Local energies for two electrons on a graph of five sites and seven bonds

The bonds ⟨ij⟩ are 1–2, 1–3, 1–4, 2–3, 2–4, 3–4, 4–5. An up and a down electron hop with amplitude −t, and have energy U on the same site and V on bonded sites. Enclose the lowest eigenvalue E₀ for
  (a) t = 2 on 1–2, 1–3, 2–3 and 1 elsewhere; U = 4; V = −2
  (b) t = 3; U = −2; V = 1

Bounds are rounded outwards (lower ones down, upper ones up). Percentages come from the rounded numbers as printed.

(a) Let ψ depend on the particles' sites, in the order named. No off-diagonal element is positive, so by Perron–Frobenius some ground state is nonnegative and has every symmetry. Up to the site permutations (1 2 3) and (1 2), and exchanging the electrons, the amplitudes (with their weights) are ψ₁ on [1,1] (3), ψ₂ on [1,2] (6), ψ₃ on [1,4] (6), ψ₄ on [1,5] (6), ψ₅ on [4,4] (1), ψ₆ on [4,5] (2), ψ₇ on [5,5] (1). The weight w counts the configurations that share an amplitude. H is symmetric for the squared norm Σ wψ², and ⟨H⟩ = Σ wψ(Hψ)/Σ wψ². On the amplitudes, H acts as
  (Hψ)₁ = 4ψ₁ − 8ψ₂ − 2ψ₃
  (Hψ)₂ = −4ψ₁ − 6ψ₂ − 2ψ₃
  (Hψ)₃ = −ψ₁ − 2ψ₂ − 6ψ₃ − ψ₄ − ψ₅
  (Hψ)₄ = −ψ₃ − 4ψ₄ − ψ₆
  (Hψ)₅ = −6ψ₃ + 4ψ₅ − 2ψ₆
  (Hψ)₆ = −3ψ₄ − ψ₅ − 2ψ₆ − ψ₇
  (Hψ)₇ = −2ψ₆ + 4ψ₇
The row sums are −6, −12, −11, −6, −4, −7, 2, so E₀ ≥ −12 (Gershgorin).

For any positive ψ, the lowest level is a weighted average of the entry-by-entry ratios Hψ/ψ, as the overlap of ψ with that nonnegative ground state shows. So the least ratio is a lower bound (Barta), while ⟨H⟩ is an upper bound. ψ = (4, 6, 5, 1, 3, 1, 1) gives Hψ = (−42, −62, −50, −10, −20, −9, 2), with ratios of about −10.5, −10.33, −10, −10, −6.67, −9, 2. The least gives E₀ ≥ −21/2 = −10.5, and ⟨H⟩ = (−504 − 2232 − 1500 − 60 − 60 − 18 + 2)/(48 + 216 + 150 + 6 + 9 + 2 + 1) = −1093/108 ≤ −10.1203.

ψ = (14, 20, 15, 3, 7, 3, 1) gives Hψ = (−134, −206, −154, −30, −68, −23, −2), with ratios of about −9.57, −10.3, −10.27, −10, −9.71, −7.67, −2. The least gives E₀ ≥ −103/10 = −10.3, and ⟨H⟩ = (−5628 − 24720 − 13860 − 540 − 476 − 138 − 2)/(588 + 2400 + 1350 + 54 + 49 + 18 + 1) ≤ −10.1713.

ψ = (57, 85, 64, 12, 29, 9, 2) gives Hψ = (−580, −866, −652, −121, −286, −85, −10), with ratios of about −10.18, −10.19, −10.19, −10.08, −9.86, −9.44, −5. The least gives E₀ ≥ −866/85 ≥ −10.1883, and ⟨H⟩ = (−99180 − 441660 − 250368 − 8712 − 8294 − 1530 − 20)/(9747 + 43350 + 24576 + 864 + 841 + 162 + 4) ≤ −10.1800.

Hence −10.1883 ≤ E₀ ≤ −10.1800, a gap of 0.10% of the trial energy's depth below the best unsymmetrized configuration (at −2). Numerically (uncertified) E₀ ≈ −10.18053, so the lower bound has 94% of the slack.

(b) Now
  (Hψ)₁ = −2ψ₁ − 12ψ₂ − 6ψ₃
  (Hψ)₂ = −6ψ₁ − 5ψ₂ − 6ψ₃
  (Hψ)₃ = −3ψ₁ − 6ψ₂ − 5ψ₃ − 3ψ₄ − 3ψ₅
  (Hψ)₄ = −3ψ₃ − 6ψ₄ − 3ψ₆
  (Hψ)₅ = −18ψ₃ − 2ψ₅ − 6ψ₆
  (Hψ)₆ = −9ψ₄ − 3ψ₅ + ψ₆ − 3ψ₇
  (Hψ)₇ = −6ψ₆ − 2ψ₇
The row sums are −20, −17, −20, −12, −26, −14, −8, so E₀ ≥ −26.

ψ = (6, 5, 5, 2, 6, 2, 1) gives Hψ = (−102, −91, −97, −33, −114, −37, −14), with ratios −17, −18.2, −19.4, −16.5, −19, −18.5, −14. The least gives E₀ ≥ −97/5 = −19.4, and ⟨H⟩ = (−1836 − 2730 − 2910 − 396 − 684 − 148 − 14)/(108 + 150 + 150 + 24 + 36 + 8 + 1) = −2906/159 ≤ −18.2767.

ψ = (16, 14, 15, 5, 19, 6, 3) gives Hψ = (−290, −256, −279, −93, −344, −105, −42), with ratios of about −18.125, −18.29, −18.6, −18.6, −18.11, −17.5, −14. The least gives E₀ ≥ −93/5 = −18.6, and ⟨H⟩ = (−13920 − 21504 − 25110 − 2790 − 6536 − 1260 − 126)/(768 + 1176 + 1350 + 150 + 361 + 72 + 9) ≤ −18.3340.

ψ = (25, 22, 24, 8, 30, 9, 4) gives Hψ = (−458, −404, −441, −147, −546, −165, −62), with ratios of about −18.32, −18.36, −18.375, −18.375, −18.2, −18.33, −15.5. The least gives E₀ ≥ −147/8 = −18.375, and ⟨H⟩ = (−34350 − 53328 − 63504 − 7056 − 16380 − 2970 − 248)/(1875 + 2904 + 3456 + 384 + 900 + 162 + 16) ≤ −18.3392.

Hence −18.375 ≤ E₀ ≤ −18.3392, a gap of 0.22% of the trial energy's depth below the best unsymmetrized configuration (at −2). Numerically E₀ ≈ −18.3403, so the lower bound has 97% of the slack.